Free energy of a spin-1/2 Heisenberg cluster on a prism over a 5-gon

Quantum spins a, b, c, d, e, f, g, h, i, j of size 1/2 have H = ΣJ S·S′ = a·b + a·f + b·c + b·g + c·d + c·h + d·e + d·i + e·j + f·g + g·h + h·i + i·j − (a·e + f·j). With ħ and Boltzmann's constant 1, bound F = −T ln Z at T = 1.

Bounds are rounded outwards (lower ones down, upper ones up), and the gaps between them come from the printed numbers.

There are 2¹⁰ = 1024 states. With X = S(S + 1) = 3/4, the means mₙ of Hⁿ over them are m₁ = 0, m₂ = ΣJ²XX′/3 = (13×(3/4)² + 2×(3/4)²)/3 = 45/16 and, with no triangles, m₃ = −ΣJ³XX′/6 = −(13×(3/4)² − 2×(3/4)²)/6 = −33/32. Exact integer traces give the next ones as 5625/256, −6435/256, 1119045/4096, −4982439/8192.

Adding angular momenta, b·(a + c + g) ≥ −5/4, −a·e ≥ −1/4, f·(a + g) ≥ −1, d·(c + e + i) ≥ −5/4, h·(c + g + i) ≥ −5/4, j·(e + i) ≥ −1 and −f·j ≥ −1/4, so H ≥ −25/4. Likewise b·(a + c + g) ≤ 3/4, −a·e ≤ 3/4, f·(a + g) ≤ 1/2, d·(c + e + i) ≤ 3/4, h·(c + g + i) ≤ 3/4, j·(e + i) ≤ 1/2 and −f·j ≤ 3/4, so H ≤ 19/4.

Z/1024 is the mean over the spectrum of φ(x) = exp(−x), whose derivatives alternate in sign. A Gauss, Radau or Lobatto rule replaces the spectrum by a few weighted nodes with the same first K moments. It fixes none, one or both of those two ends as nodes, and the others are the roots of an orthogonal polynomial. By Hermite's remainder it overestimates Z if it has a node at −25/4, and otherwise underestimates it.
K = 2: Radau gives (9/134) φ(−25/4) + (125/134) φ(9/20) ≈ 34.79 + 0.59, so F ≥ −10.498.
   Radau gives (361/406) φ(−45/76) + (45/406) φ(19/4) ≈ 1.607 + 0.001, so F ≤ −7.406.
K = 3: Lobatto gives 0.033347 φ(−25/4) + 0.9003 φ(−51/430) + 0.06636 φ(19/4) ≈ 17.27 + 1.01 + 0.0006, so F ≥ −9.838.
   Gauss, from the roots of 240x² + 88x − 675, gives 0.44566 φ(−1.8704) + 0.5543 φ(1.504) ≈ 2.893 + 0.123, so F ≤ −8.035.
K = 4: Radau, from the roots of 65200x² − 34480x − 157101, gives 0.010085 φ(−25/4) + 0.55806 φ(−1.3102) + 0.4319 φ(1.839) ≈ 5.224 + 2.069 + 0.069, so F ≥ −8.928.
   Radau, from the roots of 41264x² + 59504x − 89781, gives 0.307686 φ(−2.36285) + 0.6689 φ(0.9208) + 0.02338 φ(19/4) ≈ 3.2680 + 0.2664 + 0.0002, so F ≤ −8.194.
K = 5: Lobatto, from the roots of x² + 0.49379x − 2.2882, gives 0.005755 φ(−25/4) + 0.42181 φ(−1.7796) + 0.5578 φ(1.286) + 0.01461 φ(19/4) ≈ 2.981 + 2.500 + 0.154 + 0.0001, so F ≥ −8.661.
   Gauss, from the roots of x³ + 1.036x² − 7.433x − 1.883, gives 0.13551 φ(−3.1845) + 0.6204 φ(−0.2469) + 0.2441 φ(2.395) ≈ 3.273 + 0.794 + 0.022, so F ≤ −8.339.
K = 6: Radau, from the roots of x³ − 0.3019x² − 6.725x + 1.341, gives 0.002537 φ(−25/4) + 0.22394 φ(−2.5462) + 0.5971 φ(0.1988) + 0.1764 φ(2.649) ≈ 1.314 + 2.857 + 0.489 + 0.012, so F ≥ −8.474.
   Radau, from the roots of x³ + 2.4793x² − 5.3516x − 5.0228, gives 0.084538 φ(−3.5819) + 0.54268 φ(−0.75493) + 0.36586 φ(1.858) + 0.0069259 φ(19/4) ≈ 3.038 + 1.155 + 0.057 + 6×10⁻⁵, so F ≤ −8.378.

Twenty traces took 0.8 s. Gaps are relative to −T ln 1024 − F, which is 1.48 at the last row's midpoint, and some odd K are skipped.
K | F ≥ | F ≤ | gap
6 | −8.474 | −8.378 | 6.5%
7 | −8.438 | −8.405 | 2.2%
8 | −8.4194 | −8.4111 | 0.56%
9 | −8.4165 | −8.4142 | 0.16%
10 | −8.41520 | −8.41472 | 0.032%
12 | −8.414950 | −8.414931 | 0.0013%
14 | −8.41493963 | −8.41493916 | 3.2×10⁻⁵%
For the lower bound at K = 6, the bond-by-bond floor −41/4 gives −8.825, and the floor −5.73 from a certified diagonalization gives −8.454.

The susceptibility has χT = tr M²e^(−H/T)/Z, with M = ΣSᶻ. The same rules bound that trace, on the spectrum weighted by M², and it is divided by the opposite bound on Z. The mean of M² over all states is ΣX/3 = 5/2, that of M²H is (2/9)ΣJXX′ = 11/8, and higher powers of H give 223/32, 989/128, 24417/512, 116151/2048. With K = 12:
T | F ≥ | F ≤ | χT ≥ | χT ≤
4 | −28.087 | −28.086 | 2.157 | 2.158
2 | −14.599 | −14.598 | 1.829 | 1.830
1 | −8.415 | −8.414 | 1.261 | 1.262
1/2 | −6.222 | −6.213 | 0.54 | 0.57
1/4 | −5.92 | −5.72 | 0.06 | 0.57